Anticommutation bounds for the Kitaev model on a 13-site fragment of the honeycomb lattice

With Pauli matrices X, Y, Z on 13 sites, H is the sum of
XᵢXⱼ on i–j = 4–7, 5–8, 6–9, 10–11, 12–13
YᵢYⱼ on i–j = 1–2, 4–5, 6–7, 8–11
2ZᵢZⱼ on i–j = 2–5, 3–6, 7–10, 11–12
Bound its lowest eigenvalue E₀.

Bounds are rounded outwards (lower ones down, upper ones up). Percentages come from the printed bounds.

The 13 terms alone give E₀ ≥ −9×1 − 4×2 = −17. If strings P anticommute in pairs, (Σ cP)² = Σ c². Split H into such groups, and add up their minima:
  X₄X₇ + Y₆Y₇ + 2Z₇Z₁₀ ≥ −√6
  X₅X₈ + Y₄Y₅ + 2Z₂Z₅ ≥ −√6
  X₆X₉ + 2Z₃Z₆ ≥ −√5
  X₁₀X₁₁ + Y₈Y₁₁ + 2Z₁₁Z₁₂ ≥ −√6
  X₁₂X₁₃ ≥ −1
  Y₁Y₂ ≥ −1
So E₀ ≥ −3×√6 − √5 − 2×1 ≥ −11.585.

Halving some terms between two groups does better:
  X₄X₇ + 0.5Y₆Y₇ + 2Z₇Z₁₀ ≥ −√5.25
  X₅X₈ + Y₄Y₅ + Z₂Z₅ ≥ −√3
  X₆X₉ + 0.5Y₆Y₇ + 2Z₃Z₆ ≥ −√5.25
  X₁₀X₁₁ + Y₈Y₁₁ + Z₁₁Z₁₂ ≥ −√3
  X₁₂X₁₃ + Z₁₁Z₁₂ ≥ −√2
  Y₁Y₂ + Z₂Z₅ ≥ −√2
So E₀ ≥ −2×√5.25 − 2×√3 − 2×√2 ≥ −10.876.

From above, take a stabilizer state with X₁₂X₁₃ = Y₈Y₁₁ = Z₂Z₅ = Z₃Z₆ = Z₇Z₁₀ = −1. The other 8 terms average 0, as each anticommutes with one of these (X₄X₇ with Z₇Z₁₀, X₅X₈ with Y₈Y₁₁, X₆X₉ with Z₃Z₆, X₁₀X₁₁ with Y₈Y₁₁, Y₁Y₂ with Z₂Z₅, Y₄Y₅ with Z₂Z₅, Y₆Y₇ with Z₃Z₆, Z₁₁Z₁₂ with X₁₂X₁₃). So E₀ ≤ −3×2 − 2×1 = −8.

A Lanczos vector on 8192 states certifies E₀ ≤ −10.64463. Relative to that upper bound, the groups are 2.2% off and the stabilizer state 25%. A moment bound minimizes ⟨H⟩ requiring only ⟨O†O⟩ ≥ 0, for O in the span of 1 and:
  the 39 single Paulis (13 moments after symmetry): no gain over −17
  the 13 terms, knowing only which anticommute (Lovász): E₀ ≥ −10.851, 1.9% off
  the terms, with their true products (74 moments): E₀ ≥ −10.851, 1.9% off
  + all strings on a site or bond (94 moments): E₀ ≥ −10.851, 1.9% off
  + products of touching terms (175 moments, 0.1 s): E₀ ≥ −10.6481, 0.033% off
  + products of any two terms (549 moments, 0.4 s): E₀ ≥ −10.64464, <0.001% off

Uncertified means of each type of term:
term | Lovász | last relaxation | a ground state
XX | −0.544 | −0.493 | −0.493
YY | −0.525 | −0.527 | −0.527
ZZ | −0.754 | −0.759 | −0.759